Replacing an exponential by a rational function for a Gaussian well in two dimensions

(a) A particle in two dimensions has H = −∇² + V with V = −12e^(−r²) (ħ²/2m = 1). E₀ is its lowest energy with angular momentum ℓ = 1. Enclose E₀ using only rational arithmetic for the lower bound.
(b) As in (a), with V = −40e^(−r²).

Bounds are rounded outwards (lower ones down, upper ones up). Gaps and percentages come from the rounded numbers as printed.

(a) Writing ψ = re^(iθ)f(r) makes f a radial function in 4 dimensions, with ∇²f = f″ + 3f′/r and weight r³.

For real W(r), integrating ‖f′ + Wf‖² by parts gives H = A†A + U, with A = d/dr + W and U = V + div W − W², where div W = W′ + 3W/r (it is enough to treat f that vanish near r = 0). As A†A ≥ 0, E₀ ≥ inf U, and a number lies under U if the difference can be written with no negative term. Cutting the series of e^(r²) makes the well deeper, so V may be replaced by a rational function under it.

With V ≥ −12/(1 + r²) and W = 5r/(r² + 2),
  div W − W² = −5(3r² − 8)/(r² + 2)²
  (r² + 1)(r² + 2)²(U + 17/5) = 17r⁶/5 − 10r⁴ + 21r²/5 + 28/5 = (r² − 7/4)²(17r²/5 + 71/40) + r⁴/8 + 21/128 ≥ 0
so E₀ ≥ −17/5 = −3.4.

With V ≥ −12/(1 + r² + r⁴/2) and W = 11r/(2(r² + 2)),
  div W − W² = −11(7r² − 16)/(4(r² + 2)²)
  (r² + 2)²(r⁴ + 2r² + 2)(U + 17/8) = 17r⁸/8 − 13r⁶/2 + 45r⁴/4 − 25r²/2 + 9 = (17/8)r⁴(r² − 26/17)² + (427/68)(r² − 1)² + r²/17 + 185/68 ≥ 0
so E₀ ≥ −17/8 > −2.13.

With V ≥ −12/(1 + r² + r⁴/2 + r⁶/6) and W = 11r/(2(r² + 2)),
  div W − W² = −11(7r² − 16)/(4(r² + 2)²)
  (r² + 2)²(r⁶ + 3r⁴ + 6r² + 6)(U + 11/6) = 11r¹⁰/6 − 77r⁸/12 + 319r⁶/12 + 43r⁴/2 − 103r²/2 + 20 = (r² − 2/3)²[(11/6)r²(r² − 13/12)² + 14665r²/864 + 45] + 97r⁶/72 + 305r⁴/81 ≥ 0
so E₀ ≥ −11/6 > −1.84.

Upper bound. With the true V, f = e^(−ar²/2) has ⟨H⟩ = 2a − 12(a/(a + 1))², least near a = 1.77. For a = 2, E₀ ≤ 4 − 12(2/3)² = −4/3 < −1.33.

So −1.84 ≤ E₀ ≤ −1.33, a gap of 16% of the kinetic energy (3.27). Numerically (uncertified) E₀ ≈ −1.516. On the same scale the lower bounds −3.40, −2.13 and −1.84 miss it by 58%, 19% and 9.9%, and the upper by 5.7%.

(b) With V ≥ −40/(1 + r²) and W = 10r/(r² + 2),
  div W − W² = −80(r + 1)(r − 1)/(r² + 2)²
  (r² + 1)(r² + 2)²(U + 102/5) = 102r⁶/5 − 18r⁴ + 16r²/5 + 8/5 = (r² − 1/2)²(102r²/5 + 12/5) + r²/2 + 1 ≥ 0
so E₀ ≥ −102/5 = −20.4.

With V ≥ −40/(1 + r² + r⁴/2) and W = 23r/(2(r² + 2)),
  div W − W² = −23(19r² − 16)/(4(r² + 2)²)
  (r² + 2)²(r⁴ + 2r² + 2)(U + 187/10) = 187r⁸/10 + 59r⁶/20 + 553r⁴/10 − 553r²/10 + 68/5 = r²(r² − 1/3)²(187r²/10 + 185/12) + (127/2)(r² − 9/20)² + 37r²/270 + 593/800 ≥ 0
so E₀ ≥ −187/10 = −18.7.

With V ≥ −40/(1 + r² + r⁴/2 + r⁶/6) and W = 23r/(2(r² + 2)),
  div W − W² = −23(19r² − 16)/(4(r² + 2)²)
  (r² + 2)²(r⁶ + 3r⁴ + 6r² + 6)(U + 37/2) = 37r¹⁰/2 + 81r⁸/4 + 685r⁶/4 + 315r⁴/2 − 351r²/2 + 36 = (r² − 1/3)²(37r⁶/2 + 391r⁴/12 + 2291r²/12 + 28637/108) + 16(r² − 5/8)² + 19r²/324 + 70/243 ≥ 0
so E₀ ≥ −37/2 = −18.5.

Upper bound. With the true V, f = e^(−ar²/2) has ⟨H⟩ = 2a − 40(a/(a + 1))², least near a = 4.75. For a = 5, E₀ ≤ 10 − 40(5/6)² = −160/9 < −17.77.

So −18.50 ≤ E₀ ≤ −17.77, a gap of 7.8% of the kinetic energy (9.38). Numerically (uncertified) E₀ ≈ −17.868. On the same scale the lower bounds −20.40, −18.70 and −18.50 miss it by 27%, 8.9% and 6.7%, and the upper by 1.0%.